Ground-state phase diagram of the Ising model on the stacked kagome lattice

The infinite stacked kagome lattice consists of the integer points (x, y, z) with x and y not both even, with metric R² = x² + xy + y² + z². Each site has a spin σ = ±1, and H = Σ J σᵢσⱼ + Σ Y σᵢσⱼσₖσₗ, counting each pair once, with couplings labelled by symmetry class. Y acts on every image of the square (1,0,0), (0,1,0), (1,0,1), (0,1,1) (2 per site).

class | R² | example | pairs per site
1 | 1 | (1,0,0) to (0,1,0), Δz = 0 | 2
1′ | 1 | (1,0,0) to (1,0,1), Δz = ±1 | 1
2 | 2 | (0,1,0) to (1,0,1) | 4

Bound the ground-state energy per site, E₀, for all real J₁, J₁′, J₂ and Y.

With spatial averages C = ⟨σᵢσⱼ⟩ and U = ⟨σᵢσⱼσₖσₗ⟩, the energy per site is E = 2J₁C₁ + J₁′C₁′ + 4J₂C₂ + 2YU. An inequality that holds in every state of a small cluster can be averaged over all the cluster's symmetry images. That makes it a linear constraint on these moments in any configuration, periodic or not. Below, a, b, c, … are the values on a cluster's sites, in order, and brackets give the classes of their pairs.

On the equilateral triangle a (1,0,0), b (0,1,0), c (1,1,0) [all pairs in class 1], ⟨(a+b+c)²⟩ = 3 + 6C₁ ≥ 1, as the sum is odd, so L₁ = 1 + 3C₁ ≥ 0.
On the square a (1,0,0), b (0,1,0), c (1,0,1), d (0,1,1) [ab, cd in class 1; ac, bd in 1′; ad, bc in 2; abcd in U], ⟨(1−a)(1+b)(1+c)(1−d) + (1+a)(1−b)(1−c)(1+d)⟩ = 2 − 4C₁ − 4C₁′ + 4C₂ + 2U, so L₂ = 1 − 2C₁ − 2C₁′ + 2C₂ + U ≥ 0.
On the sites of L₂, ⟨(1−a)(1+b)(1−c)(1+d) + (1+a)(1−b)(1+c)(1−d)⟩ = 2 − 4C₁ + 4C₁′ − 4C₂ + 2U, so L₃ = 1 − 2C₁ + 2C₁′ − 2C₂ + U ≥ 0.
On the sites of L₂, ⟨(1−a)(1−b)(1+c)(1+d) + (1+a)(1+b)(1−c)(1−d)⟩ = 2 + 4C₁ − 4C₁′ − 4C₂ + 2U, so L₄ = 1 + 2C₁ − 2C₁′ − 2C₂ + U ≥ 0.
On the sites of L₂, ⟨(1−a)(1−b)(1−c)(1−d) + (1+a)(1+b)(1+c)(1+d)⟩ = 2 + 4C₁ + 4C₁′ + 4C₂ + 2U, so L₅ = 1 + 2C₁ + 2C₁′ + 2C₂ + U ≥ 0.
On a (1,0,0), b (0,1,0), c (1,1,0), d (1,0,1), e (0,1,1), add these lines, whose means follow the arrows:
  2(ac + bc) + ab + de → 6C₁
  −(ad + be) → −2C₁′
  −(ae + bd) − 2(cd + ce) → −6C₂
  −abde → −U
Over 2⁵ states the least sum is −3, so L₆ = 3 + 6C₁ − 2C₁′ − 6C₂ − U ≥ 0.
On the sites of L₆, add:
  2(ac + bc) + ab + de → 6C₁
  ad + be → 2C₁′
  2(cd + ce) + ae + bd → 6C₂
  −abde → −U
Over 2⁵ states the least sum is −3, so L₇ = 3 + 6C₁ + 2C₁′ + 6C₂ − U ≥ 0.
On a (1,0,0), b (0,1,0), c (1,1,0), d (1,0,1), e (0,1,1), f (1,1,1), add:
  abde + acdf + bcef → 3U
Over 2⁶ states the least sum is −1, so L₈ = 1 + 3U ≥ 0.

These, with the obvious 1 − U ≥ 0, enclose a polytope with 8 vertices. As E is linear, its least value at a vertex bounds E₀ from below.

vertex | k with Lₖ = 0 | C₁ | C₁′ | C₂ | U | E
I | 2, 3, 4, 6 | 1 | 1 | 1 | 1 | 2J₁ + J₁′ + 4J₂ + 2Y
II | 1, 2, 4, 6, 7 | −1/3 | 1 | −1/3 | 1 | (3J₁′ + 6Y − 2J₁ − 4J₂)/3
III | 2, 3, 5, 7 | 1 | −1 | −1 | 1 | 2J₁ − J₁′ − 4J₂ + 2Y
IV | 2, 3, 4, 8 | 1/3 | 1/3 | 1/3 | −1/3 | (2J₁ + J₁′ + 4J₂ − 2Y)/3
V | 2, 3, 5, 8 | 1/3 | −1/3 | −1/3 | −1/3 | (2J₁ − J₁′ − 4J₂ − 2Y)/3
VI | 1, 2, 4, 5, 7, 8 | −1/3 | 1/3 | −1/3 | −1/3 | (J₁′ − 2J₁ − 4J₂ − 2Y)/3
VII | 1, 3, 4, 5, 6, 8 | −1/3 | −1/3 | 1/3 | −1/3 | (4J₂ − 2J₁ − J₁′ − 2Y)/3
VIII | 1, 3, 5, 6, 7 | −1/3 | −1 | 1/3 | 1 | (4J₂ + 6Y − 2J₁ − 3J₁′)/3

Periodic structures realize these:
I: σ = +1 everywhere.
II: σ = −1 only where x + y ≡ 0 mod 2 (3-site cell).
III: σ = −1 only where z ≡ 0 mod 2 (6-site cell).
IV: σ = +1 only at (1,1,0), with periods (2,0,0), (0,2,0), (0,0,2) (6-site cell).
V: σ = +1 only at (1,0,0), (0,1,0), with periods (2,0,0), (0,2,0), (0,0,2) (6-site cell).
VI: σ = −1 only at (1,0,0), (0,1,0), (1,0,1), with periods (2,0,0), (0,2,0), (0,0,2) (6-site cell).
VII: σ = +1 only at (0,1,0), (1,0,1), with periods (2,0,0), (0,2,0), (0,0,2) (6-site cell).
VIII: σ = −1 only where y + z ≡ 0 mod 2 (6-site cell).

As all 8 are realized, the bound is always exact. A realized vertex is a ground state wherever no adjacent vertex (in brackets) is lower, for example:
VI: J₁′ + 4Y ≥ 0 (II), 2J₁ + 2Y ≥ J₁′ + 2J₂ (III), J₁ + 2J₂ ≥ 0 (IV), 2J₁ ≥ J₁′ (V), 4J₂ ≥ J₁′ (VII), 2J₂ + 2Y ≥ J₁′ (VIII).
VII: 2J₁ + J₁′ + 2J₂ + 2Y ≥ 0 (I), J₁′ + 2Y ≥ 2J₂ (II), 2J₁ + J₁′ ≥ 0 (IV), J₁ ≥ 2J₂ (V), J₁′ ≥ 4J₂ (VI), 4Y ≥ J₁′ (VIII).
VIII: 4J₁ + 3J₁′ + 4J₂ ≥ 0 (I), 3J₁′ ≥ 4J₂ (II), J₁ ≥ 2J₂ (III), J₁′ ≥ 2J₂ + 2Y (VI), J₁′ ≥ 4Y (VII).

The last table starts from the box in which each moment has its own range, and admits the Lₖ by cluster size. It counts the region's vertices and those that a structure realizes. The searches whose results were kept took 0.6 s.

inequalities | vertices | realized | relative volume
none | 16 | 2 | 20.3
up to 3 sites | 16 | 2 | 13.5
up to 4 sites | 9 | 6 | 1.35
up to 5 sites | 7 | 6 | 1.02
up to 6 sites | 8 | 8 | 1.00